Is Seidl's plan optimal for two particles with a Gaussian repulsion?

On a continuous line, the unit cells from x = 0 to 11 have constant densities ρ = A 0.1, B 0.1, C 0.2, D 0.3, E 0.3, F 0.2, G 0.1, H 0.1, J 0.1, K 0.2, L 0.3. Pairs at distance d repel with w = exp(−d²/16). V is the least mean repulsion of any plan, a joint distribution of the 2 positions with density ρ.

Bounds on V are rounded outwards (lower ones down, upper ones up), and percentages come from the printed numbers. Numbers after “at least” are rounded down, and those after “within” up, as is the constant κ.

With ∫xρ = 11.5 and ∫x²ρ ≈ 85.67, the mean d² of a pair is at most 2(85.67 − 132.25/2) ≈ 39.1, which would need a fixed centre of mass. As w is falling and convex in d², V ≥ 0.086.

The running totals of ρ are 0.1, 0.2, 0.4, 0.7, 1, 1.2, 1.3, 1.4, 1.5, 1.7, 2. Seidl's plan puts particles where they reach t and t + 1, for t uniform in (0, 1), moving linearly through
t | positions | repulsion, at the unrounded positions
0 | 0, 5 | 0.210
0.1 | 1, 5.5 | 0.282
0.2 | 2, 6 | 0.368
0.3 | 2.5, 7 | 0.282
0.4 | 3, 8 | 0.210
0.5 | 3.33, 9 | 0.134
0.7 | 4, 10 | 0.105
1 | 5, 11 | 0.105
Integrating over t gives V ≤ 0.1862307. The plan would be optimal if w were convex in d, but w is concave below d ≈ 2.83. The tangent at d = 4.49 stays under w down to 0, and using it on that stretch makes w convex and gives V ≥ 0.1858196. The two differ because neighbours come within 4.00.

A plan on cell centres becomes a continuous one, with the same distances, when all particles slide together across their cells. This one gives V ≤ 0.1892:
probability | cells | d | repulsion, rounded
0.1 | AF | 5 | 0.2096
0.1 | BF | 4 | 0.3679
0.1 | CG | 4 | 0.3679
0.1 | CH | 5 | 0.2096
0.1 | DJ | 5 | 0.2096
0.2 | DK | 6 | 0.1054
0.3 | EL | 6 | 0.1054

For a lower bound, take any plan and round each coordinate up or down at random, independently and without bias, to a mesh of spacing h. That adds a variance of h²/6 on average, so if w″ ≤ κ the repulsion rises by at most κh²/6 for each pair. Here w″ peaks at d² = 24, and κ = 0.0558 suffices. Whatever the plan, each cell's weight goes equally to its ends, giving node occupations m. So for any potential u on the nodes, the rounded plan costs at least the mesh bound, Σmu + min(repulsion − Σu), minimized over all their configurations. For h = 1, with an optimal u rounded:
x = 0, 1, 2, 3, 4, 5, 6, 7, 8, 9, 10, 11: m = 0.05, 0.1, 0.15, 0.25, 0.3, 0.25, 0.15, 0.1, 0.1, 0.15, 0.25, 0.15; u = 0.1042, 0.2625, 0.4207, 0.579, 0.6832, 0.7874, 0.6292, 0.4709, 0.3126, 0.2084, 0.1042, 0
Rounded down, Σmu is 0.87116 and the minimum is −0.68209, with particles at 1 and 6.

Finer meshes, with upper bounds from sliding plans across cells of side h (the best of which stands for V in gap/V), give
h | nodes | mesh bound | κh²/6, rounded up | V ≥ | V ≤ | gap/V | time
1 | 12 | 0.1890 | 0.0093 | 0.1797 | 0.1892 | 5.1% | 0.01 s
1/2 | 23 | 0.18684 | 0.00233 | 0.18451 | 0.18717 | 1.4% | <0.01 s
1/4 | 45 | 0.18639 | 0.00059 | 0.18580 | 0.18644 | 0.34% | 0.01 s
1/8 | 89 | 0.186270 | 0.000146 | 0.186124 | 0.186287 | 0.088% | 0.03 s
1/16 | 177 | 0.186240 | 0.000037 | 0.186203 | 0.186245 | 0.023% | 0.06 s
1/32 | 353 | 0.1862331 | 0.0000091 | 0.1862240 | 0.1862342 | 0.0055% | 0.2 s

The best of these bounds are 0.1862240 ≤ V ≤ 0.1862307, so Seidl's plan is within 0.0036%, but not proved optimal. Changing the range in w = exp(−d²/s), and taking the better of the mesh h = 1/16 and the bounds from Seidl's plan:
s | V ≥ | V ≤ | Seidl's plan | which is
6.25 | 0.01974 | 0.01975 | 0.01975 | optimal, as the tangent at d = 2.81 leaves w unchanged at all its distances
42.25 | 0.4980 | 0.4982 | 0.5161 | too high by at least 3.5%
144 | 0.7875 | 0.7877 | 0.8210 | too high by at least 4.2%